Temple's inequality for a sum of exponentials

(a) A particle in three dimensions has H = −∇² + V with V = −20e^(−r) − 6e^(−3r) (ħ²/2m = 1). E₀ is its lowest energy. Enclose E₀ from the mean and variance of H in simple states, with a proved bound on the next level.
(b) As in (a), with V = −36e^(−r) − 6e^(−3r).

Bounds are rounded outwards (lower ones down, upper ones up), ρ is rounded down, and energy variances are rounded up. Gaps and percentages come from the rounded numbers as printed.

(a) The ground state has no node, so work among s states. On u = rψ, with u(0) = 0, H acts as −u″ + Vu. Put z = 1 − e^(−r) ∈ (0, 1), so that z′ = 1 − z and V = −26 + 38z − 18z² + 6z³.

Let E₁ be the bottom of the rest of the spectrum in this sector. The Hulthén potential V₀ = −9/z has levels eₙ = −(9 + (n + 1)²)²/(2n + 2)² while (n + 1)² < 9, and a continuum from −9. Since
  z(V − V₀ − 13/2) = 9 − 65z/2 + 38z² − 18z³ + 6z⁴ = (z − 1/2)²[6(z − 1)² + 11/6] + (50/3)(z − 13/20)² ≥ 0
min–max gives E₁ ≥ −169/16 + 13/2 = −65/16.

If E₁ ≥ ρ, then (H − E₀)(H − ρ) ≥ 0, so a state of mean energy η < ρ and variance σ² gives Temple's bounds η − σ²/(ρ − η) ≤ E₀ ≤ η. Take ρ = −65/16.

For u = φ = z e^(−r), (H + 30)u = (3/z + 38z − 18z² + 6z³)φ. Averaging over the normalized φ², ⟨zⁿ⁺¹⟩/⟨zⁿ⟩ = (n + 3)/(n + 5), so ⟨1/z²⟩ = 6, ⟨1/z⟩ = 2, ⟨z⟩ = 3/5, ⟨z²⟩ = 2/5, ⟨z³⟩ = 2/7, ⟨z⁴⟩ = 3/14, ⟨z⁵⟩ = 1/6 and ⟨z⁶⟩ = 2/15. Then
  (u, (H + 30)u) = ⟨3/z + 38z − 18z² + 6z³⟩ = 6 + 114/5 − 36/5 + 12/7 = 816/35
  ‖(H + 30)u‖² = ⟨9/z² + 228 − 108z + 1480z² − 1368z³ + 780z⁴ − 216z⁵ + 36z⁶⟩ = 54 + 228 − 324/5 + 592 − 2736/7 + 1170/7 − 36 + 24/5 = 3880/7
so η = −30 + 816/35 = −234/35 and σ² = 3880/7 − (816/35)² < 10.8. Thus E₀ ≥ −234/35 − 10.8/(−65/16 + 234/35) > −10.803.

For u = (1 + 3z)φ with φ = z e^(−2r), (H + 8)u = (−1/z + 15 − 64z + 96z² − 48z³ + 18z⁴)φ. Averaging over the normalized φ², ⟨zⁿ⁺¹⟩/⟨zⁿ⟩ = (n + 3)/(n + 7), so ⟨1/z²⟩ = 15, ⟨1/z⟩ = 3, ⟨z⟩ = 3/7, ⟨z²⟩ = 3/14, ⟨z³⟩ = 5/42, ⟨z⁴⟩ = 1/14, ⟨z⁵⟩ = 1/22, ⟨z⁶⟩ = 1/33, ⟨z⁷⟩ = 3/143 and ⟨z⁸⟩ = 15/1001. Then
  ‖u‖² = ⟨1 + 6z + 9z²⟩ = 1 + 18/7 + 27/14 = 11/2
  (u, (H + 8)u) = ⟨−1/z + 12 − 19z − 96z² + 240z³ − 126z⁴ + 54z⁵⟩ = −3 + 12 − 57/7 − 144/7 + 200/7 − 9 + 27/11 = 178/77
  ‖(H + 8)u‖² = ⟨1/z² − 30/z + 353 − 2112z + 7072z² − 13764z³ + 15900z⁴ − 11520z⁵ + 5760z⁶ − 1728z⁷ + 324z⁸⟩ = 15 − 90 + 353 − 6336/7 + 10608/7 − 11470/7 + 7950/7 − 5760/11 + 1920/11 − 5184/143 + 4860/1001 = 4946/1001
so η = −8 + (178/77)/(11/2) = −6420/847 and σ² = (4946/1001)/(11/2) − (356/847)² < 0.722. Thus E₀ ≥ −6420/847 − 0.722/(−65/16 + 6420/847) > −7.785.

So −7.785 ≤ E₀ ≤ −7.579, a gap of 2.7% of the binding energy. Numerically (uncertified) E₀ ≈ −7.6491. On the same scale the lower bounds −10.803 and −7.785 miss it by 41% and 1.8%, and the upper bounds −6.685 and −7.579 by 13% and 0.92%. By Eckart's inequality the last state has a squared overlap of at least (ρ − η)/(ρ − E₀) ≥ (47665/13552)/(−65/16 + 7.785) ≥ 0.944 with the true one.

(b) Put z = 1 − e^(−r) ∈ (0, 1), so that z′ = 1 − z and V = −42 + 54z − 18z² + 6z³.

The Hulthén potential V₀ = −11/z has levels eₙ = −(11 + (n + 1)²)²/(2n + 2)² while (n + 1)² < 11, and a continuum from −11. Since
  z(V − V₀ − 16/5) = 11 − 226z/5 + 54z² − 18z³ + 6z⁴ = (z − 1/2)²[6(z − 1)² + 28/5] + (289/10)(z − 9/17)² ≥ 0
min–max gives E₁ ≥ −225/16 + 16/5 = −869/80.

Take ρ = −11.

For u = φ = z e^(−3r/2), (H + 193/4)u = (4/z + 54z − 18z² + 6z³)φ. Averaging over the normalized φ², ⟨zⁿ⁺¹⟩/⟨zⁿ⟩ = (n + 3)/(n + 6), so ⟨1/z²⟩ = 10, ⟨1/z⟩ = 5/2, ⟨z⟩ = 1/2, ⟨z²⟩ = 2/7, ⟨z³⟩ = 5/28, ⟨z⁴⟩ = 5/42, ⟨z⁵⟩ = 1/12 and ⟨z⁶⟩ = 2/33. Then
  (u, (H + 193/4)u) = ⟨4/z + 54z − 18z² + 6z³⟩ = 10 + 27 − 36/7 + 15/14 = 461/14
  ‖(H + 193/4)u‖² = ⟨16/z² + 432 − 144z + 2964z² − 1944z³ + 972z⁴ − 216z⁵ + 36z⁶⟩ = 160 + 432 − 72 + 5928/7 − 2430/7 + 810/7 − 18 + 24/11 = 86210/77
so η = −193/4 + 461/14 = −429/28 and σ² = 86210/77 − (461/14)² < 35.4. Thus E₀ ≥ −429/28 − 35.4/(−11 + 429/28) > −23.52.

For u = (1 + 4z)φ with φ = z e^(−3r), (H + 17)u = (−1/z + 31 − 146z + 198z² − 66z³ + 24z⁴)φ. Averaging over the normalized φ², ⟨zⁿ⁺¹⟩/⟨zⁿ⟩ = (n + 3)/(n + 9), so ⟨1/z²⟩ = 28, ⟨1/z⟩ = 4, ⟨z⟩ = 1/3, ⟨z²⟩ = 2/15, ⟨z³⟩ = 2/33, ⟨z⁴⟩ = 1/33, ⟨z⁵⟩ = 7/429, ⟨z⁶⟩ = 4/429, ⟨z⁷⟩ = 4/715 and ⟨z⁸⟩ = 1/286. Then
  ‖u‖² = ⟨1 + 8z + 16z²⟩ = 1 + 8/3 + 32/15 = 29/5
  (u, (H + 17)u) = ⟨−1/z + 27 − 22z − 386z² + 726z³ − 240z⁴ + 96z⁵⟩ = −4 + 27 − 22/3 − 772/15 + 44 − 80/11 + 224/143 = 1783/715
  ‖(H + 17)u‖² = ⟨1/z² − 62/z + 1253 − 9448z + 33724z² − 61956z³ + 59964z⁴ − 33144z⁵ + 13860z⁶ − 3168z⁷ + 576z⁸⟩ = 28 − 248 + 1253 − 9448/3 + 67448/15 − 41304/11 + 19988/11 − 77336/143 + 1680/13 − 1152/65 + 288/143 = 981/65
so η = −17 + (1783/715)/(29/5) = −68716/4147 and σ² = (981/65)/(29/5) − (1783/4147)² < 2.42. Thus E₀ ≥ −68716/4147 − 2.42/(−11 + 68716/4147) > −17.01.

So −17.01 ≤ E₀ ≤ −16.57, a gap of 2.6% of the binding energy. Numerically (uncertified) E₀ ≈ −16.623. On the same scale the lower bounds −23.52 and −17.01 miss it by 41% and 2.3%, and the upper bounds −15.32 and −16.57 by 7.8% and 0.32%. By Eckart's inequality the last state has a squared overlap of at least (ρ − η)/(ρ − E₀) ≥ (23099/4147)/(−11 + 17.01) ≥ 0.926 with the true one.